Temple and Schur bounds for Ni₂Cr as a triangle

Sites 1, 2 are Ni²⁺ (s = 1); site 3 is Cr³⁺ (s = 3/2). H = Σ J Sᵢ·Sⱼ over 3 bonds (model values, cm⁻¹):
J = 9 on 2–3
J = 8 on 1–3
J = −7 on 1–2
Bound E(S), the lowest energy of total spin S, and find the ground state's spin.

Bounds are rounded outwards (lower ones down, upper ones up), and the terms of Schur's sum are rounded up. Errors and differences come from the printed numbers.

With S(…) summing spins, H is H₀ = −7 S₁·S₂ + 8 S(1,2)·S₃ plus V = S₂·S₃. If S(1,2) has spin a, H₀ has Kambe's levels ε = −7.5 a(a+1) + 4 S(S+1) − 1. Also S₂·S₃ ≥ −1×(3/2 + 1) = −2.5.

By Weyl, a sector's nth level is at least its nth ε − 2.5; ρ is this bound for n = 2. Its first Kambe state has ⟨H⟩ = η ≥ E, where each bond of V adds J × projection factors × the dot product of the groups it joins. V's squared elements w to other states follow from 6j symbols, and only nonzero ones are listed. Temple gives E ≥ η − Σw/(ρ − η) if η < ρ. The Schur complement gives E ≥ L if L < ρ and Σ w/(ε − 2.5 − L) ≤ η − L.

S = 3/2, 3 multiplets: a = 2 at ε = −31, 1 at −1, 0 at 14.
  η = −31 + 1×(1/2)×(−3) = −32.5, and ρ = −3.5.
  To a = 1 at −1: w = 1
  Temple: E ≥ −32.5 − 1/29 ≥ −32.5345.
  Schur: L = −32.5345 works, as 1/29.0345 ≤ 0.03445 ≤ 0.0345.

S = 1/2, 2 multiplets: a = 2 at ε = −43, 1 at −13.
  η = −43 + 1×(1/2)×(−9/2) = −45.25, and ρ = −15.5.
  To a = 1 at −13: w = 5/16 = 0.3125
  Temple: E ≥ −45.25 − 0.3125/29.75 ≥ −45.2606.
  Schur: L = −45.2606 works, as 0.3125/29.7606 ≤ 0.01051 ≤ 0.0106.

Diagonalization certifies −32.532281 ≤ E(3/2) ≤ −32.532280. Errors from that upper end, relative to η − E ≈ −32.5 + 32.53228 = 0.03228, with Schur and Ritz keeping the lowest Kambe states exactly:
  Weyl: ≥ −33.5 (2998%)
  Temple: ≥ −32.5345 (6.9%)
  1 state: ≥ −32.5345 (6.9%), ≤ −32.5 (100%)
  2 states: ≥ −32.532284 (0.012%), ≤ −32.532224 (0.17%)
Second-order perturbation theory, −32.5 − 1/30 ≈ −32.5333, is too low by 3.2% of η − E.

For other spins Weyl gives E(5/2) ≥ −13.5 from a = 2, E(7/2) ≥ 14.5 from a = 2. So S = 1/2 is lowest, by between −32.532281 + 45.25 = 12.717719 and −32.53228 + 45.2606 = 12.72832 cm⁻¹.